The 2sσ level of LiHe⁴⁺ at R = 2.5 bohr

An electron in ℝ³ has H = −½Δ − 3/r_A − 2/r_B in atomic units, with A and B fixed 2.5 apart. In ξ = (r_A+r_B)/2.5 and η = (r_B−r_A)/2.5, 2sσ has axial angular momentum m = 0, one node in ξ and no node in η. We enclose the 2sσ eigenvalue E.

Bounds are rounded outwards (lower ones down, upper ones up). Gaps and percentages come from the printed numbers, unless stated otherwise.

At R = 0 the level is the 2s state of charge 5, at −25/8. At large R, 2sσ becomes A's n = 2 parabolic state with n₁ = 1, n₂ = 0, at −9/8.

With E = −(8/25)p², 2r_Ar_B(H−E) splits into
X = −∂(ξ²−1)∂ + p²(ξ²−1) − 12.5ξ on ξ > 1 and Y = −∂(1−η²)∂ + p²(1−η²) − 2.5η on |η| < 1.
Let α be X's second eigenvalue, and β Y's lowest. Both grow with p, and they cancel at the p of 2sσ. So any p and λ with α ≥ λ ≥ −β prove E ≥ −(8/25)p², and the reverse inequalities prove the reverse.

For a lower bound take p = 2.31 and λ = −1.6, and put ν = 12.5/2p = 625/231 and x = 4.62(ξ−1). Expand in Laguerre functions, f = e^(−x/2) Σ cₖLₖ(x). X is the diagonal 9.24(k+1/2) − ν(ν−1) − 12.5, plus D†D with D = x d/dx + x/2 − 394/231. D†D is a sum of squares that link neighbouring k. Dropping the squares that reach k ≥ 3 can only lower X + 1.6. It leaves a diagonal tail ≥ 16.8 and this form, exact in the proof and rounded here:
−10.89c₀² − 1.655c₁² + 7.585c₂² + (1.706c₀ + c₁)² + (0.7056c₁ + 2c₂)².
Gaussian elimination, here and below on the exact form, gives the pivots −7.99 (c₀), 0.207 (c₁), 1.98 (c₂). Each negative one counts an eigenvalue under λ, and with one negative pivot, α ≥ −1.6.

On series Σ (2l+1)uₗPₗ(η) of Legendre polynomials, Y − 1.6 has the form Σ [(2l+1)(l²+l−4.1)uₗ² + 2.5(l+1)(uₗ−uₗ₊₁)² + 5.3361(l+1)(l+2)(uₗ−uₗ₊₂)²/(2l+3)]. Dropping the squares that reach l ≥ 6 leaves a tail ≥ 37.9 and this symmetric 6×6 band matrix:
l | diagonal | to l+1 | to l+2 | pivot
0 | 1.957 | −2.5 | −3.557 | 1.96
1 | 7.603 | −5 | −6.403 | 4.41
2 | 34.71 | −7.5 | −9.148 | 7.59
3 | 91.06 | −10 | −11.86 | 21.7
4 | 174.7 | −12.5 | – | 105
5 | 309.3 | – | – | 293
With no negative pivot, β ≥ 1.6 and E ≥ −(8/25)(2.31)² ≥ −1.708.

For an upper bound keep every square, but set the coefficients with k ≥ 3 or l ≥ 6 to zero, which can only raise α and β. At p = 2.3, λ = −1.65 and ν = 125/46, X + 1.65 gives
−10.92c₀² − 1.717c₁² + 7.483c₂² + (1.717c₀ + c₁)² + (0.7174c₁ + 2c₂)² + (−0.2826c₂)²,
with pivots −7.97 (c₀), 0.168 (c₁), −0.690 (c₂), so α < −1.65. Y − 1.65 gives Σ [(2l+1)(l²+l−4.15)uₗ² + 2.5(l+1)(uₗ−uₗ₊₁)² + 5.29(l+1)(l+2)(uₗ−uₗ₊₂)²/(2l+3)], which is about −0.12 at (u₀, u₁, u₂, u₃, u₄, u₅) = (14, 7, 3, 1, 0, 0). So β < 1.65 and E < −1.692.

Keeping N Laguerre and L Legendre terms, and tuning p, gives these bounds on E. The spreads are the distances between the two bounds on α, and on β, at the true p.
N | L | α spread | β spread | lower | upper | gap/(−E) | time
0 | 0 | – | – | −2.72 | none | – | 4 ms
3 | 2 | 0.001 | 4 | −2.22 | −1.60 | 36% | 7 ms
3 | 4 | 0.001 | 0.2 | −1.733 | −1.697 | 2.1% | 7 ms
3 | 6 | 0.001 | 0.001 | −1.70019 | −1.69986 | 0.019% | 6 ms
4 | 8 | 3×10⁻⁵ | 2×10⁻⁶ | −1.6999223 | −1.6999187 | 0.00021% | 7 ms
5 | 8 | 1×10⁻⁶ | 2×10⁻⁶ | −1.69992017 | −1.69991982 | 2.1×10⁻⁵% | 6 ms
6 | 10 | 6×10⁻⁸ | 6×10⁻¹⁰ | −1.6999198798 | −1.6999198711 | 5.1×10⁻⁷% | 8 ms
The first row, with no squares, solves 6p + 6.25/p − 39.0625/p² = 15. With long cuts but one whole group of squares omitted, the bound is −2.12 without p²(1−η²) (25% too low), −1.91 without D†D (12% too low) and −1.84 without 2.5(1−η) (8.2% too low).

Uncertified, the eigenfunctions of X and Y for 2sσ have ⟨ξ⟩ = 1.651, ⟨ξ²⟩ = 3.042, ⟨η⟩ = 0.741 and ⟨η²⟩ = 0.622. So ⟨1/r_A⟩ = (4/5)(1.651 + 0.741)/(3.042 − 0.622) = 0.791, ⟨1/r_B⟩ = (4/5)(1.651 − 0.741)/(3.042 − 0.622) = 0.301. Their unrounded values give ⟨−½Δ⟩ = 1.27 and, by the virial theorem, dE/dR = 0.17.

Stretching LiHe⁴⁺ in 2sσ, cuts that reach a gap of 0.01% before rounding give:
R | p | N | L | E
1.2 | 1.2 | 4 | 5 | [−2.0718, −2.0716]
2.5 | 2.3 | 3 | 7 | [−1.7001, −1.6998]
4 | 3.5 | 3 | 8 | [−1.5246, −1.5244]
6 | 5.0 | 3 | 9 | [−1.4102, −1.4100]
10 | 8.1 | 3 | 11 | [−1.3066, −1.3065]
20 | 16 | 3 | 15 | [−1.2203, −1.2201]